Weighted clusters for a Kitaev-type model in a field on the honeycomb lattice, K = (1, 1, 1, 1), h = 0.1

Spins 1/2 with Pauli matrices σ = (X, Y, Z) sit on the infinite honeycomb lattice. Its 2D cell has six sites (A1, A2, B1, B2, C1, C2), and A2(1,0) is A2 shifted by (1,0) cells. Each cell's nine bonds form four symmetry classes:
class 1, K₁ = 1: x-bond A1–A2(1,0); y-bond A1–A2 (making chains)
class 2, K₂ = 1: x-bonds B1–C1(1,0), B2–C2(−1,0); y-bonds B1–C1, B2–C2 (making chains)
class 3, K₃ = 1: z-bonds A1–B1, A2–B2(0,1) (making dimers)
class 4, K₄ = 1: z-bond C1–C2 (making dimers)
H = Σ K σᵞᵢσᵞⱼ − h Σ (Xᵢ + Yᵢ + Zᵢ) counts each bond once, with h = 0.1. Here γ is the bond's own axis. Bound the ground-state energy per site, e.

Bounds are rounded outwards (lower ones down, upper ones up), and the levels in the term-by-term sum down; a tiny safety margin can shift even round values. Unless stated otherwise, gaps and percentages come from the printed numbers.

Let k₁, k₂, k₃, k₄ be the means of ⟨σᵞσᵞ⟩ over each class and m(A), m(B), m(C) those of ⟨X + Y + Z⟩ over each letter's sites. Then e = (1/3)k₁ + (2/3)k₂ + (1/3)k₃ + (1/6)k₄ − (1/30)m(A) − (1/30)m(B) − (1/30)m(C). A symmetry that permutes the bonds' axes permutes X, Y and Z with them, by a rotation that includes time reversal if the permutation is odd. One bond is diagonal in Bell states, with levels −1, −1, 1, 1. X + Y + Z is ±√3. Term by term, e ≥ −(3/2) × 1 − 0.1733 = −1.6733.

Any state bounds e from above. These repeat a unit along the given cell vectors, perhaps with commuting or disjoint gates on top, so that interval arithmetic can evaluate them on the infinite lattice.
optimized unit | repeated by | e ≤
six unentangled spins | (1,0) (0,1) | −0.5074
six spins with 9 commuting gates exp(−iθSᶻSᶻ), one a bond, in local axes | (1,0) (0,1) | −0.7244
one 14-site and one 10-site cluster | (4,0) (1,−1) | −0.7419
one 14-site and one 10-site cluster joined by five 4-site gates | (4,0) (1,−1) | −0.7605

For Anderson's cluster bound, spread one cell's total couplings, 2 for k₁, 4 for k₂, 2 for k₃, 1 for k₄, −0.2 for m(A), −0.2 for m(B) and −0.2 for m(C), over the matching terms in a cluster, to make an operator W. Averaged over its symmetry copies, ⟨W⟩ = 6e in the ground state, so e ≥ λ/6 for its lowest eigenvalue λ. The weights can be tuned, and other terms added with weights that cancel over equivalent places, since neither changes that average. These are four of 13 clusters tried with tuned weights, each the best trade-off of bound and simplicity in its size range, except II, picked as a weaker contrast:
I, A1 with two of its three neighbours and four further sites: A1, A2, A2(1,0), B2(0,1), B2(1,1), C2(0,1), C1(0,1)
II, a class-2 bond with its four neighbours and one further site: B1, C1(1,0), C2(1,0), A1, B1(1,0), C1, A2
III, A1 with two of its three neighbours and six further sites: A1, A2, A2(1,0), B2(0,1), B2(1,1), C2(0,1), C1(0,1), A1(1,0), A1(−1,0)
IV, a class-2 bond with its four neighbours and four further sites: B1, C1(1,0), C2(1,0), A1, B1(1,0), C1, A1(1,0), A2(1,0), C2, A2

The table has certified lower bounds on e, with the number of free weights in brackets. The gap is from a row's best bound to the best trial state's energy, relative to that energy's magnitude, 0.7605.
cluster | sites | bonds by class | equal weights | tuned weights | added one- and two-site terms | added three-site terms | gap | seconds
I | 7 | 2+2+2+1 | −0.9574 | −0.9439 (2) | −0.9296 (16) | none free | 22% | 0.5
II | 7 | 1+3+1+1 | −1.0021 | −0.9623 (6) | −0.9374 (80) | not run | 23% | 2
III | 9 | 4+2+2+1 | −0.9150 | −0.8938 (4) | −0.8671 (50) | not run | 14% | 6
IV | 10 | 3+3+2+2 | −0.9222 | −0.8758 (13) | not run | not run | 15% | 6
On III, tuned weights close 14% of the gap from −0.9150 and added one- and two-site terms 17%.

Number the sites of III from 1 to 9. Each row's terms share its weight evenly.
for | terms | equal weight | mean in a ground state of that W | tuned weight
k₁ | 1–2, 1–3 | 1 | −0.512 | 1.06
k₁ | 2–9, 3–8 | 1 | −0.515 | 0.94
k₂ | 4–6, 5–6 | 4 | −0.628 | 4
k₃ | 2–4, 3–5 | 2 | −0.597 | 2
k₄ | 6–7 | 1 | −0.399 | 1
m(A) | 1 | −0.04 | 0.896 | −0.03
m(A) | 2, 3 | −0.08 | −0.743 | −0.13
m(A) | 8, 9 | −0.08 | 1.487 | −0.04
m(B) | 4, 5 | −0.2 | 0.743 | −0.2
m(C) | 6 | −0.1 | −0.472 | −0.16
m(C) | 7 | −0.1 | 1.598 | −0.04
Equal weights let m(A) be −0.743 on site 2 but 1.487 on the equivalent site 8. Tuning gives these two terms the weights −0.065 and −0.020, and both means become 0.226 in a mixture of the tuned W's lowest states. With these rounded weights, interval Cholesky factorization proves W ≥ −5.3647, so e ≥ −0.8942. The table's −0.8938 comes from a separate certificate, with the weights tuned to seven decimals.

That optimum still tells apart operators that the lattice makes equivalent. Added terms equalize the sets (a), (b) and (c) in turn, each the best of up to four tried, using six of the 46 further free weights.
set | added terms | mean just before its turn | weight
(a) | X₁, Y₁ | −0.132 | −0.071
(a) | X₂, Y₃ | 0.354 | 0.071
(a) | X₃, Y₂ | 0.121 | 0.067
(a) | X₈, Y₉ | 0.411 | 0
(a) | X₉, Y₈ | −0.596 | −0.067
(b) | X₄, Y₅ | 0.380 | 0.164
(b) | X₅, Y₄ | −0.088 | −0.164
(c) | X₆, Y₆ | −0.216 | −0.121
(c) | X₇, Y₇ | 0.378 | 0.121
The eleven earlier weights are now 0.99, 1.01, 4, 2, 1, −0.001, −0.199, 0, −0.2, −0.141, −0.059. With this rounding, W ≥ −5.2048, so e ≥ −0.8675, a gain of 0.0267. With unrounded weights, the three steps bring 36%, 21% and 43% of the gain. The table's −0.8671 comes from a separate certificate, with all 50 free weights tuned to seven decimals.

The best lower bound is the table's entry for III with added one- and two-site terms, whose certificate isn't printed. So −0.8671 ≤ e ≤ −0.7605, which is 0.2531 to 0.3597 below the unentangled state's −0.5074. Diagonalizing 12 sites with periods (2,0) (1,−1) gives an uncertified −0.8202.
uncertified mean | optimum of cluster III | best trial state | difference × coefficient in e
k₁ | −0.5125 | −0.4856 | 0.0090
k₂ | −0.6226 | −0.4837 | 0.0926
k₃ | −0.5940 | −0.5392 | 0.0183
k₄ | −0.4226 | −0.5300 | −0.0179
m(A) | 0.0386 | 0.0720 | −0.0011
m(B) | 0.7187 | 0.1801 | 0.0180
m(C) | −0.3762 | −0.0072 | −0.0123
The last column adds up to 0.1066, which is cluster III's gap.

Retuning cluster I, without added terms, at other values of h gives these bounds, beside some of its uncertified means:
h | e ≥ | m(A) | m(B) | m(C)
0.3 | −1.0217 | 0.17 | 0.56 | 0.87
0.5 | −1.1564 | 0.55 | 0.74 | 1.12
0.9 | −1.5574 | 1.10 | 1.11 | 1.32
Used as a trial state at another h, the original ground state has energy e + (−(1/3)m(A) − (1/3)m(B) − (1/3)m(C))(h − 0.1), which can't be below that row's bound. Since e ≤ −0.7605, h = 0.5 gives (1/3)m(A) + (1/3)m(B) + (1/3)m(C) ≤ (−1.1564 + 0.7605)/(−0.4) ≤ 0.990.